A sum of squares for a compass model on a graph of seven sites and seven bonds

Each site has a spin ½ with Pauli matrices X, Y, Z, and a string is a product of these. Enclose the lowest eigenvalue E₀ of
  (a) H = 3Z₁Z₂ + 3X₂X₃ + Z₃Z₄ + 3Y₃Y₅ + 3Y₄Y₆ + 3X₅X₆ + 2Z₅Z₇
  (b) H = −X₁X₂ − Y₂Y₃ − Z₃Z₄ − X₃X₅ − X₄X₆ − Z₅Z₆ − X₅X₇

Bounds are rounded outwards (lower ones down, upper ones up). Unless stated otherwise, percentages come from the rounded numbers as printed.

(a) Giving each term its own lowest eigenvalue, E₀ ≥ −18. The aim is to write the energy as a constant plus squares A†A, whose means cannot be negative. In A†A, two strings with real coefficients leave a cross term only if they commute, and a relative factor i reverses that. Take
  A₁ = 6 + 2Z₃Z₄ + 6Y₄Y₆ + iX₂Y₃Z₄ − 2iY₄X₅Z₆
    A₁†A₁ = 81 + 24Z₃Z₄ + 72Y₄Y₆ + 4X₂X₃ − 8Z₃X₄X₅Z₆ − 12X₂Y₃X₄Y₆ + 24X₅X₆
  A₂ = 3 + 3X₅X₆ + 3Z₅Z₇ + iY₃Z₅X₆ − 2iZ₃X₄Y₆ − 2iY₃X₅Z₇
    A₂†A₂ = 36 + 18X₅X₆ + 18Z₅Z₇ + 18Y₃Y₅ + 12Z₃X₄X₅Z₆ + 4X₃X₄Z₅Z₆
  A₃ = 4 + 6X₂X₃ − 6iZ₁Y₂X₃ + iY₃Z₅X₆ + iZ₃X₄Y₆ − iY₃X₅Z₇
    A₃†A₃ = 91 + 48X₂X₃ + 72Z₁Z₂ − 12X₂Z₃Z₅X₆ + 12X₂Y₃X₄Y₆ + 12X₂Z₃X₅Z₇ − 2X₃X₄Z₅Z₆
  A₄ = 5 + 2X₂X₃ + 6Y₃Y₅ − 3iY₃Z₅X₆ + 3iY₃X₅Z₇
    A₄†A₄ = 83 + 20X₂X₃ + 60Y₃Y₅ + 12X₂Z₃Z₅X₆ − 12X₂Z₃X₅Z₇ + 36X₅X₆ + 36Z₅Z₇
Let W = 3A₁†A₁ + 2A₂†A₂ + 3A₃†A₃ + 3A₄†A₄, and compare it with the energy term by term:
operator | coefficient in W | in 72H
Z₁Z₂ | 3·72 = 216 | 216
X₂X₃ | 3·4 + 3·48 + 3·20 = 216 | 216
Z₃Z₄ | 3·24 = 72 | 72
Y₃Y₅ | 2·18 + 3·60 = 216 | 216
Y₄Y₆ | 3·72 = 216 | 216
X₅X₆ | 3·24 + 2·18 + 3·36 = 216 | 216
Z₅Z₇ | 2·18 + 3·36 = 144 | 144
Z₃X₄X₅Z₆ | 3·(−8) + 2·12 = 0 | 0
X₂Y₃X₄Y₆ | 3·(−12) + 3·12 = 0 | 0
X₃X₄Z₅Z₆ | 2·4 + 3·(−2) = 2 | 0
X₂Z₃Z₅X₆ | 3·(−12) + 3·12 = 0 | 0
X₂Z₃X₅Z₇ | 3·12 + 3·(−12) = 0 | 0
1 | 3·81 + 2·36 + 3·91 + 3·83 = 837 | 0
So 72H = W − 837 − 2X₃X₄Z₅Z₆. As ⟨W⟩ ≥ 0 and no string's mean exceeds 1 in size, E₀ ≥ (−837 − 2)/72 = −839/72 ≥ −11.6528.

For an upper bound, take these blocks side by side (unnormalized, with Z = 1 on ↑):
  |↑↑↑⟩ − i|↑↑↓⟩ + 4i|↑↓↑⟩ − 4|↑↓↓⟩ + (−1 − i)|↓↑↑⟩ + (1 − i)|↓↑↓⟩ on sites 1, 2 and 3, with ⟨Y₃⟩ = 17/19, ⟨Z₃⟩ = 0, ⟨Z₁Z₂⟩ = −17/19, ⟨X₂X₃⟩ = −8/19
  2i|↑↑↑⟩ − |↑↑↓⟩ + 4|↑↓↑⟩ − |↓↑↑⟩ + 2i|↓↑↓⟩ − i|↓↓↑⟩ + 4|↓↓↓⟩ on sites 4, 5 and 6, with ⟨Z₄⟩ = −1/43, ⟨Y₅⟩ = −30/43, ⟨Z₅⟩ = −23/43, ⟨Y₄Y₆⟩ = −38/43, ⟨X₅X₆⟩ = −20/43
  |↑⟩ on site 7, with ⟨Z₇⟩ = 1
A term's mean is the product of its parts' means in the blocks. This gives ⟨H⟩ = 3·(−17/19) + 3·(−8/19) + 3·(17/19)·(−30/43) + 3·(−38/43) + 3·(−20/43) + 2·(−23/43) = −8935/817 ≤ −10.9363.

Hence −11.6528 ≤ E₀ ≤ −10.9363, a gap of 6.6% of the trial energy's depth below the spectrum's mean (at 0). Numerically (uncertified) E₀ ≈ −11.5025, so the upper bound has 79% of the slack. Of the unrounded lower bound's slack in the ground state, in shares rounded to add up, the squares in turn hold 2%, 45%, 50%, 3%, and the leftover terms 0%.

(b) Term by term, E₀ ≥ −7. Take
  A₁ = 6 − 2Z₃Z₄ − 6X₄X₆ − 3iX₄Z₅Y₆
    A₁†A₁ = 85 − 24Z₃Z₄ − 72X₄X₆ − 12Z₃Y₄Z₅Y₆ − 36Z₅Z₆
  A₂ = 6 − 3Y₂Y₃ − 6X₃X₅ + 2iY₂X₃Z₄ − 3iY₃Z₄X₅
    A₂†A₂ = 94 − 36Y₂Y₃ − 72X₃X₅ − 48Z₃Z₄
  A₃ = X₁X₂ − 2Y₂Y₃ − 2iX₁Z₂Y₃
    A₃†A₃ = 9 − 4Y₂Y₃ − 8X₁X₂
  A₄ = 3 − 6Z₅Z₆ + iZ₃Y₄X₆ + 6iY₅Z₆X₇
    A₄†A₄ = 82 − 36Z₅Z₆ + 12Z₃Y₄Z₅Y₆ − 72X₅X₇
Let W = A₁†A₁ + A₂†A₂ + 9A₃†A₃ + A₄†A₄:
operator | in W | in 72H
X₁X₂ | 9·(−8) = −72 | −72
Y₂Y₃ | −36 + 9·(−4) = −72 | −72
Z₃Z₄ | −24 − 48 = −72 | −72
X₃X₅ | −72 | −72
X₄X₆ | −72 | −72
Z₅Z₆ | −36 − 36 = −72 | −72
X₅X₇ | −72 | −72
Z₃Y₄Z₅Y₆ | −12 + 12 = 0 | 0
1 | 85 + 94 + 9·9 + 82 = 342 | 0
So 72H = W − 342. As ⟨W⟩ ≥ 0, E₀ ≥ −19/4 = −4.75.

For an upper bound, take these blocks side by side:
  |↑⟩ − |↓⟩ on site 1, with ⟨X₁⟩ = −1
  2|↑↑↑⟩ + |↑↑↓⟩ − 2|↑↓↑⟩ − 3|↑↓↓⟩ − 3|↓↑↑⟩ − 2|↓↑↓⟩ + |↓↓↑⟩ + 2|↓↓↓⟩ on sites 2, 3 and 4, with ⟨X₂⟩ = −8/9, ⟨X₃⟩ = −7/9, ⟨X₄⟩ = 8/9, ⟨Y₂Y₃⟩ = ⟨Z₃Z₄⟩ = 4/9
  3|↑↑↑⟩ − 3|↑↑↓⟩ + 2|↑↓↑⟩ − 2|↑↓↓⟩ − 2|↓↑↑⟩ + 2|↓↑↓⟩ − 3|↓↓↑⟩ + 3|↓↓↓⟩ on sites 5, 6 and 7, with ⟨X₅⟩ = −12/13, ⟨X₆⟩ = ⟨X₅X₇⟩ = 12/13, ⟨Z₅Z₆⟩ = 5/13
This gives ⟨H⟩ = −(−1)·(−8/9) − 4/9 − 4/9 − (−7/9)·(−12/13) − (8/9)·(12/13) − 5/13 − 12/13 = −541/117 ≤ −4.6239.

Hence −4.75 ≤ E₀ ≤ −4.6239, a gap of 2.7% of the trial energy's depth below the spectrum's mean (at 0). Numerically E₀ ≈ −4.6629, so the lower bound has 69% of the slack. The squares hold 28%, 41%, 15%, 16%.